A hexagon in the magnetic field B = 0.6

The vertices are (1, 0), (2, 0), (8, 3), (7, 5), (2, 6) and (0, 3). Bound the lowest eigenvalue λ₁ of the continuum (−i∇ − A)², with curl A = B and hard walls.

Bounds, including that on |A|, are rounded outwards (lower ones down, upper ones up). Percentages come from the printed bounds.

The flux is 0.6×30/2π = 2.86 quanta. Take A = B(0.1x − 0.6y + 1.7, 0.4x − 0.1y − 1.1).

corner | A/B | squared
(1, 0) | (1.8, −0.7) | 3.73
(2, 0) | (1.9, −0.3) | 3.7
(8, 3) | (0.7, 1.8) | 3.73
(7, 5) | (−0.6, 1.2) | 1.8
(2, 6) | (−1.7, −0.9) | 3.7
(0, 3) | (−0.1, −1.4) | 1.97

So |A| ≤ 1.94B, and by the triangle inequality no √λₙ moves faster than 1.94 per unit of B. If the bound so carried for level n exceeds Ritz value n − 1, Lehmann–Goerisch restores tight lower bounds below n. Each step thus spends at least one level. At B = 0, where Lehmann–Goerisch starts the chain from Liu's bound on a higher level, 0.70970 ≤ λ₁ ≤ 0.70972. Each row carries one bound to the next field, checks it against the Ritz value below it, and encloses λ₁ there.

at the old B | new B | carried bound | Ritz | λ₁
λ₁₈ ≥ 9.633 | 0.05 | (√9.633 − 0.097)² ≥ 9.040 | λ₁₇ ≤ 8.903 | 0.7108 to 0.7109
λ₁₇ ≥ 8.821 | 0.055 | (√8.821 − 0.0097)² ≥ 8.763 | λ₁₆ ≤ 8.661 | 0.7110 to 0.7111
λ₁₆ ≥ 8.590 | 0.105 | (√8.590 − 0.097)² ≥ 8.030 | λ₁₅ ≤ 7.909 | 0.7145 to 0.7147
λ₁₅ ≥ 7.858 | 0.125 | (√7.858 − 0.0388)² ≥ 7.641 | λ₁₄ ≤ 7.543 | 0.7166 to 0.7167
λ₁₄ ≥ 7.508 | 0.16 | (√7.508 − 0.0679)² ≥ 7.140 | λ₁₃ ≤ 7.051 | 0.7210 to 0.7211
λ₁₃ ≥ 7.017 | 0.19 | (√7.017 − 0.0582)² ≥ 6.712 | λ₁₂ ≤ 6.660 | 0.7256 to 0.7257
λ₁₂ ≥ 6.613 | 0.23 | (√6.613 − 0.0776)² ≥ 6.219 | λ₁₁ ≤ 6.173 | 0.7330 to 0.7331
λ₁₁ ≥ 6.142 | 0.295 | (√6.142 − 0.1261)² ≥ 5.532 | λ₁₀ ≤ 5.504 | 0.7480 to 0.7481
λ₁₀ ≥ 5.457 | 0.325 | (√5.457 − 0.0582)² ≥ 5.188 | λ₉ ≤ 5.123 | 0.7561 to 0.7562
λ₉ ≥ 5.105 | 0.37 | (√5.105 − 0.0873)² ≥ 4.718 | λ₈ ≤ 4.682 | 0.7697 to 0.7698
λ₈ ≥ 4.671 | 0.455 | (√4.671 − 0.1649)² ≥ 3.985 | λ₇ ≤ 3.935 | 0.7998 to 0.7999
λ₇ ≥ 3.922 | 0.465 | (√3.922 − 0.0194)² ≥ 3.845 | λ₆ ≤ 3.798 | 0.8038 to 0.8039
λ₆ ≥ 3.789 | 0.595 | (√3.789 − 0.2522)² ≥ 2.870 | λ₅ ≤ 2.848 | 0.8618 to 0.8619
λ₅ ≥ 2.838 | 0.6 | (√2.838 − 0.0097)² ≥ 2.805 | λ₄ ≤ 2.724 | 0.864294 to 0.864306

After 14 steps with 576 quintic functions (2.5 s), 0.864294 ≤ λ₁ ≤ 0.864306, a width of 0.0078% of the magnetic shift, which is about 0.864306 − 0.70970 = 0.154606. Also 1.339 ≤ λ₂ ≤ 1.340 and 1.962 ≤ λ₃ ≤ 1.963. The Landau bound λ₁ ≥ B reaches 69% of λ₁, and the diamagnetic bound, which is the field-free 0.70970, reaches 82%. Uncertified, the field-free state has the position covariance C ≈ [1.28, 0.210; 0.210, 0.782], so its shift B² det C/tr C ≈ 0.167 in the best linear gauge is 1.08 times the true one.